He₂³⁺ at a bond length of 1, lowest πu state: a short moment bootstrap, with its complete proof

An electron moves around two fixed nuclei on the z axis: A, of charge 2, at z = −0.5, and B, of charge 2, at z = 0.5. Its distances are a from A and b from B. E is the lowest level with angular momentum 1 about the z axis. In atomic units, without the constant Coulomb energy between A and B,
  H = −∇²/2 + V, with V = −2/a − 2/b.
A large variational calculation gives a computed E, which guides the searches but is not used in the proofs. The task is to bound E from both sides without a basis set, by a proof that can be checked by hand.

The configurations are |a − b| ≤ 1 ≤ a + b. Let c = (a² + b² − 1)/(2ab), the cosine of the angle between the directions to A and B. The lowest state is unique and has no nodes beyond those that its symmetry forces, so it is χ times a function of a and b that is symmetric in a and b, where χ = x + iy. As ∇²χ = 0, ∇²(χf) = χΔf, where Δf = ∇²f + 2∇χ·∇f/χ. Then
  |∇a|² = 1, |∇b|² = 1, ∇a·∇b = c, Δa = 4/a, Δb = 4/b.

Let ψ be the lowest state, ⟨X⟩ the mean of X with weight |ψ|², and g = ∇ ln(ψ/χ). For any function f, ⟨f(H − E)⟩ = 0, which after integrating by parts reads
  ⟨f|g|²/2 + f(V − E) − Δf/4⟩ = 0.
For any vector field Y, integrating by parts gives
  ⟨Y·g + div Y/2⟩ = 0,
where div includes the weight |χ|², so that div(h∇v) = ∇h·∇v + hΔv. Here Y and ∇f must stay bounded near the charges, have no jumps, and grow at most like a power, so that no boundary term is left. The bootstrap keeps a few of these identities, forgets that they come from a wave function, and allows any probability distribution of the configuration and of g that satisfies them. The bound is the lowest energy of any allowed distribution. An identity that this distribution already satisfies can't improve it alone. One that it violates may not either, if other distributions tie with it. To prove a bound, add the identities with multipliers, so that f and Y become sums. Completing the square in g gives
  ⟨f(V − E) − Δf/4 + div Y/2 − |Y|²/(2f)⟩ ≤ 0, provided that f ≥ 0.
So if the function in these brackets is nowhere negative with E₀ in place of E, then (E − E₀)⟨f⟩ ≥ 0, and E ≥ E₀. “Proved” means that this was verified rigorously for all configurations by Bernstein subdivision. Proved bounds are rounded outwards, the window comes from the printed bounds, and its percentage is rounded up. Limits are for ε → 0⁺, and a vanishing probability can still add to a mean that is large there. The distributions are rounded, so they meet even the kept identities only to within about 3% of their terms.

Each round scans a list of 10 simple identities for single additions, taking each f with its matching Y. It also looks for groups, by adding all the identities up to some degree and, if they gain, dropping the least useful in turn. It sets aside additions that gain too little, are numerically doubtful, or would make more than 6 identities in all. Of the rest it keeps the one with the largest estimate of ln(old gap/new gap)/(n + 1), even if another has a better bound. Here n is the number of identities added, and the gap is to the computed E. Any other additions shown are picked afterwards, and only if their bounds are worse and don't nearly tie. The tests on the distributions also come afterwards, and play no part in the choice.

Start with (1) and (2):
  (1) f = 1: ⟨|g|²⟩/2 − 2⟨1/a⟩ − 2⟨1/b⟩ − E = 0.
  (2) Y = ∇a + ∇b: ⟨∇a·g⟩ + ⟨∇b·g⟩ + 2⟨1/a⟩ + 2⟨1/b⟩ = 0.
With f = 1 and Y = ∇a + ∇b, E ≥ −2 is proved.
The allowed distribution with the lowest energy is about this one (computed), which no wave function has:
  probability 1 at a = 3, b = 2 (on the axis, on the side of B), with g = −∇a − ∇b
  probability 1.2ε at a = 1 + ε, b = ε (at B), with g = −∇a − ∇b

Round 1. Some of the candidate identities, tested on this distribution with E = −2:
  (3) f = a² + b²: ⟨(a² + b²)|g|²⟩/2 − 5 − 2⟨a²/b⟩ − 2⟨a⟩ − 2⟨b²/a⟩ − 2⟨b⟩ − E⟨a² + b²⟩ = 0.
    Here the left side is 26.0 − 5.0 − 11.4 − 6.0 − 2.7 − 4.0 + 26.0 ≈ 22.9.
  (4) Y = a²∇b + b²∇a: ⟨b²∇a·g⟩ + ⟨a²∇b·g⟩ + 2⟨a²/b⟩ + 2⟨b²/a⟩ + ⟨ac⟩ + ⟨bc⟩ = 0.
    Here the left side is −8.0 − 18.0 + 11.4 + 2.7 + 3.0 + 2.0 ≈ −6.9.
  (5) Y = a²∇a + b²∇b: ⟨a²∇a·g⟩ + ⟨b²∇b·g⟩ + 3⟨a⟩ + 3⟨b⟩ = 0.
    Here the left side is −18.0 − 8.0 + 9.0 + 6.0 ≈ −11.0.
  (6) f = ab: ⟨ab|g|²⟩/2 − ⟨a/b⟩ − ⟨b/a⟩ − 2⟨a⟩ − 2⟨b⟩ − ⟨c⟩/2 − E⟨ab⟩ = 0.
    Here the left side is 12.0 − 2.7 − 0.7 − 6.0 − 4.0 − 0.5 + 12.0 ≈ 10.1.
  (7) Y = ab∇a + ab∇b: ⟨ab∇a·g⟩ + ⟨ab∇b·g⟩ + ⟨a(5 + c)⟩/2 + ⟨b(5 + c)⟩/2 = 0.
    Here the left side is −12.0 − 12.0 + 9.0 + 6.0 ≈ −9.0.
  (8) f = a + b: ⟨(a + b)|g|²⟩/2 − ⟨1/a⟩ − ⟨1/b⟩ − 4 − 2⟨a/b⟩ − 2⟨b/a⟩ − E⟨a + b⟩ = 0.
    Here the left side is 10.0 − 0.3 − 1.7 − 4.0 − 5.4 − 1.3 + 10.0 ≈ 7.3.
  (9) Y = a∇b + b∇a: ⟨b∇a·g⟩ + ⟨a∇b·g⟩ + 2⟨a/b⟩ + 2⟨b/a⟩ + ⟨c⟩ = 0.
    Here the left side is −4.00 − 6.00 + 5.40 + 1.33 + 1.00 ≈ −2.27.
Adding identities to those kept so far would give (computed):
  (3), (4) and (5): E ≥ −1.768
  (6) and (7): no gain (meaning under about 1% of what is left to gain)
  (8) and (9): E ≥ −1.747
Keep (8) and (9). Leaving one of them out would give, for example (computed):
  (8) alone: no gain
With none left out, the optimum is near f = 1 + 0.358a + 0.358b and Y = (1.01 + 0.669b)∇a + (1.01 + 0.669a)∇b.
The search goes on, and adds identities in two more rounds. A short proof is then sought for each round in turn, from the last back, and this is the latest round that gives one. The best bound proved along the way, by Bernstein subdivision, is E ≥ −1.7198, with f = 1 + 0.005a + 0.005b + 0.007a² + 0.007b² and Y = (0.8234 − 0.14a + 0.216b)∇a + (0.8234 + 0.216a − 0.14b)∇b.

For a short proof, settle for E₀ = −1.75. Try larger and larger scales for the multipliers, rounding them to whole numbers one at a time and optimizing the rest again. The shortest proof found has f = 80 + 29a + 29b and Y = (81 + 54b)∇a + (81 + 54a)∇b. Then
  Δf = 116/a + 116/b
  div Y = 324/a + 324/b + 216a/b + 216b/a + 108c
  |Y|² = (81 + 54b)² + (81 + 54a)² + 2c(81 + 54a)(81 + 54b)
  U = f(V − E₀) − Δf/4 + div Y/2 = −27/a − 27/b + 24 + 50a/b + 50b/a + 50.75a + 50.75b + 54c
No term of f is negative, so it remains to show that 2fU ≥ |Y|². Multiply by D = 2ab, which is positive:
  2DU = −108 − 108a − 108b + 308a² + 96ab + 308b² + 203a²b + 203ab²
  D|Y|² = −13122 − 8748a − 8748b + 13122a² + 20412ab + 13122b² + 8748a³ + 26244a²b + 26244ab² + 8748b³ + 11664a³b + 11664ab³
  N = D(2fU − |Y|²) = 4482 − 3024a − 3024b + 8386a² − 18996ab + 8386b² + 184a³ + 1712a²b + 1712ab² + 184b³ − 5777a³b + 11774a²b² − 5777ab³
Using the symmetry, put a = 1/2 + v/2 + w/2 and b = 1/2 − v/2 + w/2, with 0 ≤ v ≤ 1 and w ≥ 0. Then
  N = 1389.75 − 2659w + 7180.25v² + 948.5w² − 3233.5v²w + 529w³ + 1458v⁴ − 1471.75v²w² + 13.75w⁴
Rounding each coefficient down gives N ≥ 0.1Q, where
  Q = 13800 − 26600w + 71800v² + 9480w² − 32400v²w + 5290w³ + 14500v⁴ − 14800v²w² + 137w⁴
    Its terms come closest to cancelling near v² = 1, w = 2.2, so try simple squares, including some that are small there, and choose among them by linear programming:
    = (6 − 7w + 10v²)²(6660 + 1980w + 360v² + 27w² + 14v²w)/18 + 2(1 − v²)(330 + 780w + 40350v² + 804w² + 12558v²w + 3000v⁴ + 62v²w² + 117v⁴w)/3 + 260 + 26w³ + 127w⁴/2 + 2v⁴w/3 + 1547v²w³/9 + 2v⁴w²/9 + 2v⁶w/9
In the final forms, every term is a product of squares and of factors that are nonnegative in the allowed ranges, so N ≥ 0 everywhere, and E ≥ −1.75.

For an upper bound, try ψ = χP exp(−S), with S = α(a + b) and P a polynomial. With the parameters optimized (computed), a constant polynomial gives −1.7137.
For one more term in it, eight candidates are tried. The best, and a few of those that do clearly worse, would give:
  a + b: −1.7140
  (a + b)²: −1.7139
  a³ + b³: −1.7138
  (a − b)²: −1.7148
Keep (a − b)².

Take S = 7(a + b)/8 and P = 9 + (a − b)². By the variational principle E ≤ ⟨WP² + |∇P|²/2⟩/⟨P²⟩, where ⟨X⟩ is now the mean of X with weight |χ|² exp(−2S). Here
  W = V + ΔS/2 − |∇S|²/2 = −1/(4a) − 1/(4b) − 49(1 + c)/64
  P² = 81 + 18a² − 36ab + 18b² + a⁴ − 4a³b + 6a²b² − 4ab³ + b⁴
  |∇P|²/2 = 4a² − 8ab + 4b² − 4a²c + 8abc − 4b²c
Put a = 0.5(λ + μ) and b = 0.5(λ − μ). The volume element times |χ|² is proportional to (1 − μ²)(λ² − 1)(λ² − μ²), with μ from −1 to 1 and λ from 1 to ∞. Every integrand is then a polynomial times exp(−kλ), and the integrals Aₙ of λⁿ exp(−kλ) obey Aₙ = A₀ + nAₙ₋₁/k.
With the exact means, ⟨P²⟩ ≈ 84.5475 and ⟨WP² + |∇P|²/2⟩ ≈ −144.970, which proves E ≤ −1.7146.

Together, −1.75 ≤ E ≤ −1.7146, a window of 0.0354. The continuum for this symmetry starts at 0, so the state is bound, and the window is at most 2.1% of its binding energy.